N-representability conditions beyond T1 and T2: one C–C σ bond and two C–N π bonds of malononitrile

Malononitrile (C₃H₂N₂, SMILES N#CCC#N, with its heavy atoms numbered from the left). Its heavy atoms lie in the xz plane. Bond lengths in Å: N1–C2 1.14; C2–C3 1.45. We keep 6 electrons in 6 atom-centred combinations of RHF/6-31G orbitals, and freeze the other 28. They are 1 = sp(C2→C3), 2 = sp(C3→C2), 3 = p(N1), 4 = p(C2), 5 = py(N1), 6 = py(C2).

H = Σ h_pq E_pq + ½ Σ (pq|rs)(E_pq E_rs − δ_qr E_ps), where E_pq = a_p†a_q + b_p†b_q, and a and b annihilate up and down electrons. Our bounds are for this finite model, defined by these rounded integrals, with h_pq = h_qp, (pq|rs) = (qp|rs) = (rs|pq) and all others zero. All energies are in millihartree.
h11 = −2892, h22 = −2174, h33 = −2441, h44 = −2684, h55 = −2440, h66 = −2675, h12 = −539, h13 = −4, h14 = 1, h23 = 4, h24 = 5, h34 = −167, h56 = −168
(11|11) = 846, (11|22) = 520, (11|33) = 328, (11|44) = 643, (11|55) = 328, (11|66) = 641, (22|22) = 811, (22|33) = 224, (22|44) = 386, (22|55) = 225, (22|66) = 387, (33|33) = 751, (33|44) = 377, (33|55) = 673, (33|66) = 367, (44|44) = 646, (44|55) = 368, (44|66) = 576, (55|55) = 749, (55|66) = 377, (66|66) = 643
(12|12) = 13, (13|13) = 2, (14|14) = 88, (15|15) = 2, (16|16) = 87, (23|23) = 1, (24|24) = 2, (25|25) = 1, (26|26) = 2, (34|34) = 6, (35|35) = 39, (36|36) = 1, (45|45) = 1, (46|46) = 34, (56|56) = 6
(11|12) = 17, (11|13) = 1, (11|14) = 2, (11|24) = −3, (11|34) = −20, (11|56) = −19, (22|12) = 1, (22|24) = −2, (22|34) = −11, (22|56) = −12, (33|13) = 1, (33|14) = 1, (33|24) = −1, (33|34) = −15, (33|56) = −13, (44|12) = 3, (44|14) = 2, (44|24) = −2, (44|34) = −9, (44|56) = −8, (55|13) = 1, (55|14) = 1, (55|24) = −1, (55|34) = −14, (55|56) = −14, (66|12) = 3, (66|13) = 1, (66|14) = 1, (66|24) = −2, (66|34) = −8, (66|56) = −8
(13|14) = −9, (14|23) = 2, (14|24) = 5, (15|16) = −9, (16|25) = 2, (16|26) = 4, (34|56) = 4, (35|36) = −1, (35|45) = −1, (35|46) = 5, (36|45) = 1

We want a narrow window on the energy E of the lowest singlet. What should we reach for if even the three-index conditions T1 and T2 aren't enough? The variational 2-RDM (two-electron reduced density matrix) lower bound, or bootstrap, is a semidefinite program. Its unknowns are the one- and two-body moments (expectation values), and it minimizes ⟨H⟩ under conditions that the true state meets. The moments that it finds, the minimizer, need not be those of any state. They can be taken real, and averaged over spin rotations and the changes of orbitals' signs that leave H unchanged. We start with the sum rules ⟨N⟩ = 6, ⟨E_pq N⟩ = 6⟨E_pq⟩ and ⟨S²⟩ = 0, and with ⟨O†O⟩ ≥ 0 for every O that removes two electrons (the P condition), adds two (Q) or moves one (G). Once we have added the three-index conditions, we set a target for the gap. At each step we try several further conditions, and keep the cheapest that meets the target, or else the cheapest that gains at least half as much as the best.

For orbital 1, say, α1 = a1†a1, β1 = b1†b1, α1′ = 1 − α1, n1 = E11, q1 = n1 − 1, S1 is its spin, and s1 projects on single occupation. A configuration lists the number of electrons in each orbital. The upper bound comes from a trial state, here the lowest singlet eigenvector, at −10576.176. Its main configurations, with their weights rounded down, are 111111 23.2%, 201111 9.6%, 021111 7.7%, 111120 7.3%, 112011 7.1%, 110211 5.1%. Numbers are computed in floating point unless they are called proved. Proved bounds are rounded outwards. Unproved energies and gains can be off by 1 in their last digit, as we round them so that they add up. Working uses the printed numbers, an expectation value given without working uses the unrounded moments, and a 0 may be a small number rounded.

P, Q and G give −10582.810, which leaves a gap of 6.634. We show a few of the moments, rounded, in units of 10⁻⁴. We mostly pick ones that differ a lot from the trial state's, or that a test below depends on.
moment | meaning | trial state | minimizer
S1·S2 | spin correlation of sp(C2→C3) and sp(C3→C2) | −4252 | −4349
S1·S4 | spin correlation of sp(C2→C3) and p(C2) | 171 | 233
S1·S6 | spin correlation of sp(C2→C3) and py(C2) | 169 | 228
S2·S3 | spin correlation of sp(C3→C2) and p(N1) | 171 | 230
S2·S5 | spin correlation of sp(C3→C2) and py(N1) | 169 | 227
E31E41 | electrons from sp(C2→C3) to p(N1) and from sp(C2→C3) to p(C2) | 51 | 197
E51E61 | electrons from sp(C2→C3) to py(N1) and from sp(C2→C3) to py(C2) | 50 | 191
Against the trial state, the minimizer changes the terms of H that move no electrons by −14.08. Among the others, it saves most on moving two electrons from sp(C2→C3) to p(N1) and p(C2) (−0.26), then two electrons from sp(C2→C3) to py(N1) and py(C2) (−0.25), then two electrons from p(N1) and py(N1) to p(C2) and py(C2) (−0.23).

Erdahl's T1 condition is ⟨O†O + OO†⟩ ≥ 0 for any sum O of products of three annihilators. The three-body terms cancel. T2 is like T1, but for products of a creator followed by two annihilators. The negative eigenvalues of the whole T1 matrix, over spin orbitals, add up to −846 in those units, with most weight on products of the orbitals 126 (5%), 124 (5%), 123 (5%) and 125 (5%). Those of T2 add up to −3992, led by 1†12 (3%), 2†12 (2%), 6†56 (2%) and 4†34 (2%).

To find the numbered tests, we scan thousands of simple inequalities at the minimizer, and pick a few that it breaks, favouring short ones with a large estimated gain.

(1) This tests the spins and occupations of sp(C2→C3), sp(C3→C2) and p(C2) with the T2 operators u = b1†a1a2, v = b4†a2a4 and w = b6†a2a6, writing (u,v) for ⟨u†v + vu†⟩.
(u,u) = ⟨α1β1′α2 + α1′β1α2′⟩ = ⟨½ s1 + ⅔ S1·S2⟩ = ½(5802) + ⅔(−4349) ≈ 1.7
(v,v) = ⟨α2α4β4′ + α2′α4′β4⟩ = ⟨½ s4 + ⅔ S2·S4⟩ = ½(6307) + ⅔(−234) = 2997.5
(w,w) = ⟨α2α6β6′ + α2′α6′β6⟩ = ⟨½ s6 + ⅔ S2·S6⟩ = ½(6289) + ⅔(−228) = 2992.5
(u,v) = ⟨a1†b4†b1a4⟩ = ⟨−⅔ S1·S4⟩ = −⅔(233) ≈ −155
(u,w) = ⟨a1†b6†b1a6⟩ = ⟨−⅔ S1·S6⟩ = −⅔(228) = −152
(v,w) = ⟨−a4†b6†b4a6⟩ = ⟨⅔ S4·S6⟩ = ⅔(298) ≈ 199
For O = 20u + v + w, (O,O) = 400(1.7) + 2997.5 + 2992.5 + 40(−155) + 40(−152) + 2(199) = −5212, which is impossible. The trial state gives 3146.

(2) This tests the amplitude for moving two electrons from sp(C2→C3) and p(N1) to sp(C3→C2) and p(C2) with the T2 operators u = E41a2, v = E42a1 and w = E32a2.
(u,u) = ⟨½ + ½ q1q2 − ½ q1q4 − ½ q2q4 − 2 S1·S4⟩ = 2438
(v,v) = ⟨½ + ½ q1q2 − ½ q1q4 − ½ q2q4 − 2 S2·S4⟩ = 3372
(w,w) = ⟨½ − ½ s2 − ½ q2q3⟩ = 2187
(u,v) = ⟨−¼ − ¼ q1q2 + ¼ q1q4 + ¼ q2q4 − S1·S2 + S1·S4 + S2·S4⟩ = 2896
(u,w) = ⟨½ E41E23⟩ = −2241
(v,w) = ⟨−½ E21E43 − ½ E41E23⟩ = −2531
For O = 11u − 7v + 3w, (O,O) = 121(2438) + 49(3372) + 9(2187) − 154(2896) + 66(−2241) − 42(−2531) = −7679, which is impossible. The trial state gives 4242.

T2′ extends T2 by letting each of its two squares add its own single annihilators, on any of the same orbitals, to O.
Adding all of T1, which costs 2695, leaves 2.386. Adding all of T2′ as well, which costs 30201, leaves 0.786.

Step 1. Together they give −10576.962, which leaves a gap of 0.786. We set a target of 0.04.
moment | meaning | trial state | minimizer
q3q5 | excess electrons in p(N1) times excess electrons in py(N1) | −1022 | −1051
q3q6 | excess electrons in p(N1) times excess electrons in py(C2) | 1008 | 1039
q4q5 | excess electrons in p(C2) times excess electrons in py(N1) | 1008 | 1039
E61² | a pair from sp(C2→C3) to py(C2) | −78 | −80
E43E65 | electrons from p(N1) to p(C2) and from py(N1) to py(C2) | 7216 | 7140
Against the trial state, the minimizer changes the terms of H that move no electrons by −2.31. Among the others, it saves most on moving two electrons from p(N1) and py(N1) to p(C2) and py(C2) (−0.05), then a pair from sp(C2→C3) to py(C2) (−0.02).

We can ask that a few orbitals have a positive reduced density matrix, with only the electron numbers and spins that the other orbitals can complete. Its higher moments are new unknowns, shared with any other condition on those orbitals. Three-positivity is ⟨O†O⟩ ≥ 0 for every O with terms of degree one and three, with the three-body moments as new unknowns.
A condition's cost is its number of Lagrange multipliers: one for an equation or inequality, and r(r + 1)/2 for each spin block with r rows, which makes 2034 for P, Q and G. Its least eigenvalue is that of its matrix at the current minimizer, in the moments' units, with a row for each distinct product of operators. Its gain is the rise in the bound when we add it and solve again. A density matrix has a row for each allowed state. Higher moments are chosen to make the least eigenvalue as large as possible, even where kept conditions share them.
To search for good orbitals for a type and size of condition, we find its least eigenvalue on up to 20 sets, and try those where it is lowest.
condition | cost | least eigenvalue | gain
density matrix of {3,5,6} | 105 | −0.17 | 0.050
density matrix of {2,3,4,5} | 860 | −0.13 | 0.324
density matrix of {2,3,5,6} | 860 | −0.13 | 0.319
density matrix of {3,4,5,6} | 860 | −0.24 | 0.132
density matrices of all triples | 2100 | −0.18 | 0.079
three-positivity on {3,4,5,6} | 5732 | −6.5 | 0.125
three-positivity on {1,3,4,5,6} | 21330 | −9.4 | 0.726
three-positivity on {2,3,4,5,6} | 21330 | −9.3 | 0.728
We keep three-positivity on {2,3,4,5,6}, and the gap falls to 0.058.

Step 2. The unit is now 10⁻⁵.
moment | meaning | trial state | minimizer
q1q6 | excess electrons in sp(C2→C3) times excess electrons in py(C2) | −1666 | −1686
S1·S3 | spin correlation of sp(C2→C3) and p(N1) | −1822 | −1830
S2·S4 | spin correlation of sp(C3→C2) and p(C2) | −1822 | −1830
E41² | a pair from sp(C2→C3) to p(C2) | −782 | −813
E61² | a pair from sp(C2→C3) to py(C2) | −783 | −814

The Brillouin conditions are ⟨[H, E_pq]⟩ = 0, which holds in any eigenstate.
condition | cost | least eigenvalue | gain
Brillouin conditions | 15 | – | 0.000
density matrix of {1,2,4} | 105 | 0.28 | 0.000
density matrix of {1,2,3,4} | 860 | −0.08 | 0.006
density matrix of {1,2,4,6} | 860 | −0.09 | 0.025
density matrix of {1,2,5,6} | 860 | −0.07 | 0.005
three-positivity on {1,2,4,6} | 5732 | −2.0 | 0.015
three-positivity on {1,2,3,4,6} | 21330 | −3.7 | 0.027
three-positivity on {1,2,4,5,6} | 21330 | −3.6 | 0.026
three-positivity on {1,3,4,5,6} | 21330 | 0.01 | 0.000
The last addition has cut the gain of three-positivity on {1,3,4,5,6} from 0.726 to 0.000. We keep the density matrix of {1,2,4,6}, and the gap falls to 0.033.

These two additions cost 22190, and meet the target. Leaving out each addition in turn would lose 0.745 and 0.025. With our additions but without T2′, the gap would be 0.048.

For the conditions that we kept, the Lagrange multipliers write H as a constant plus terms with nonnegative expectation values (a sum-of-squares certificate, too long to print). Rounding them and the trial state, checking in exact arithmetic and rounding the result outwards proves −10576.210 ≤ E ≤ −10576.176.
Evaluating the certificate in the trial state shows where the remaining gap is, rounded so as to add up: 0.006 in all of T2′, 0.025 in three-positivity on {2,3,4,5,6} and 0.002 in the density matrix of {1,2,4,6}. The other conditions have under 0.001 each.